Free energy of a spin-3/2 Heisenberg cluster of six sites

Quantum spins a, b, c, d, e, f of size 3/2 have H = ΣJ S·S′ = −(a·b + b·d + b·e) + a·c + b·c + c·d + c·e + c·f. With ħ and Boltzmann's constant 1, bound F = −T ln Z at T = 3.

Bounds are rounded outwards (lower ones down, upper ones up), and the gaps between them come from the printed numbers.

There are 4⁶ = 4096 states. With X = S(S + 1) = 15/4, the means mₙ of Hⁿ over them are m₁ = 0, m₂ = ΣJ²XX′/3 = (3×(15/4)² + 5×(15/4)²)/3 = 75/2 and, with three triangles, abc, bcd and bce, m₃ = (2/3)ΣΠ(JX) − ΣJ³XX′/6 = (2/3)(−3×3375/64) − (225/8)/6 = −3525/32. Exact integer traces give the next ones as 137805/32, −4023225/128, 104039685/128, −4639023165/512.

Adding angular momenta, −b·(a + d + e) ≥ −27/4 and c·(a + b + d + e + f) ≥ −51/4, so H ≥ −39/2. Likewise −b·(a + d + e) ≤ 33/4 and c·(a + b + d + e + f) ≤ 45/4, so H ≤ 39/2.

Z/4096 is the mean over the spectrum of φ(x) = exp(−(1/3)x), whose derivatives alternate in sign. A Gauss, Radau or Lobatto rule replaces the spectrum by a few weighted nodes with the same first K moments. It fixes none, one or both of those two ends as nodes, and the others are the roots of an orthogonal polynomial. By Hermite's remainder it overestimates Z if it has a node at −39/2, and otherwise underestimates it.
K = 2: Radau gives (50/557) φ(−39/2) + (507/557) φ(25/13) ≈ 59.71 + 0.48, so F ≥ −37.246.
   Radau gives (507/557) φ(−25/13) + (50/557) φ(39/2) ≈ 1.728 + 0.0001, so F ≤ −26.594.
K = 3: Lobatto gives 0.05662 φ(−39/2) + 0.9016 φ(0.3214) + 0.04176 φ(39/2) ≈ 37.66 + 0.81 + 6×10⁻⁵, so F ≥ −35.903.
   Gauss, from the roots of 16x² + 47x − 600, gives 0.3834 φ(−7.766) + 0.6166 φ(4.829) ≈ 5.104 + 0.123, so F ≤ −29.914.
K = 4: Radau, from the roots of 243600x² − 427736x − 6936325, gives 0.023382 φ(−39/2) + 0.52543 φ(−4.5299) + 0.45119 φ(6.2858) ≈ 15.55 + 2.38 + 0.06, so F ≥ −33.623.
   Radau, from the roots of 341360x² + 2146056x − 10602325, gives 0.27169 φ(−9.5418) + 0.7147 φ(3.255) + 0.01365 φ(39/2) ≈ 6.537 + 0.241 + 2×10⁻⁵, so F ≤ −30.694.
K = 5: Lobatto, from the roots of x² + 1.377x − 29.48, gives 0.017011 φ(−39/2) + 0.40830 φ(−6.1615) + 0.5680 φ(4.785) + 0.006644 φ(39/2) ≈ 11.315 + 3.184 + 0.115 + 1×10⁻⁵, so F ≥ −33.000.
   Gauss, from the roots of x³ + 5.6860x² − 98.135x − 103.07, gives 0.120305 φ(−12.7492) + 0.61331 φ(−1.0023) + 0.2664 φ(8.066) ≈ 8.432 + 0.857 + 0.018, so F ≤ −31.645.
K = 6: Radau, from the roots of x³ − 1.4863x² − 85.541x + 101.16, gives 0.010423 φ(−39/2) + 0.2220 φ(−9.115) + 0.60714 φ(1.178) + 0.16043 φ(9.424) ≈ 6.93 + 4.63 + 0.41 + 0.01, so F ≥ −32.404.
   Radau, from the roots of x³ + 10.26216x² − 69.36573x − 245.2003, gives 0.0831055 φ(−13.9709) + 0.52162 φ(−2.727) + 0.39224 φ(6.436) + 0.0030326 φ(39/2) ≈ 8.752 + 1.295 + 0.046 + 5×10⁻⁶, so F ≤ −31.888.

Twenty traces took 20 s. Gaps are relative to −T ln 4096 − F, which is 7.22 at the last row's midpoint, and some odd K are skipped.
K | F ≥ | F ≤ | gap
6 | −32.404 | −31.888 | 7.1%
7 | −32.278 | −32.093 | 2.6%
8 | −32.195 | −32.136 | 0.82%
9 | −32.181 | −32.164 | 0.24%
10 | −32.1735 | −32.1691 | 0.061%
12 | −32.17195 | −32.17171 | 0.0033%
14 | −32.1718759 | −32.1718669 | 0.00012%
15 | −32.1718741 | −32.1718726 | 2.1×10⁻⁵%
For the lower bound at K = 6, the bond-by-bond floor −51/2 gives −33.049.

The susceptibility has χT = tr M²e^(−H/T)/Z, with M = ΣSᶻ. The same rules bound that trace, on the spectrum weighted by M², and it is divided by the opposite bound on Z. The mean of M² over all states is ΣX/3 = 15/2, that of M²H is (2/9)ΣJXX′ = 25/4, and higher powers of H give 5175/16, −36065/64, 645975/16, −66750305/256. With K = 12:
T | F ≥ | F ≤ | χT ≥ | χT ≤
12 | −101.501 | −101.500 | 7.168 | 7.169
6 | −53.476 | −53.475 | 7.344 | 7.345
3 | −32.172 | −32.171 | 8.882 | 8.884
3/2 | −24.30 | −24.26 | 11.37 | 11.79
3/4 | −21.61 | −21.32 | 9.85 | 19.03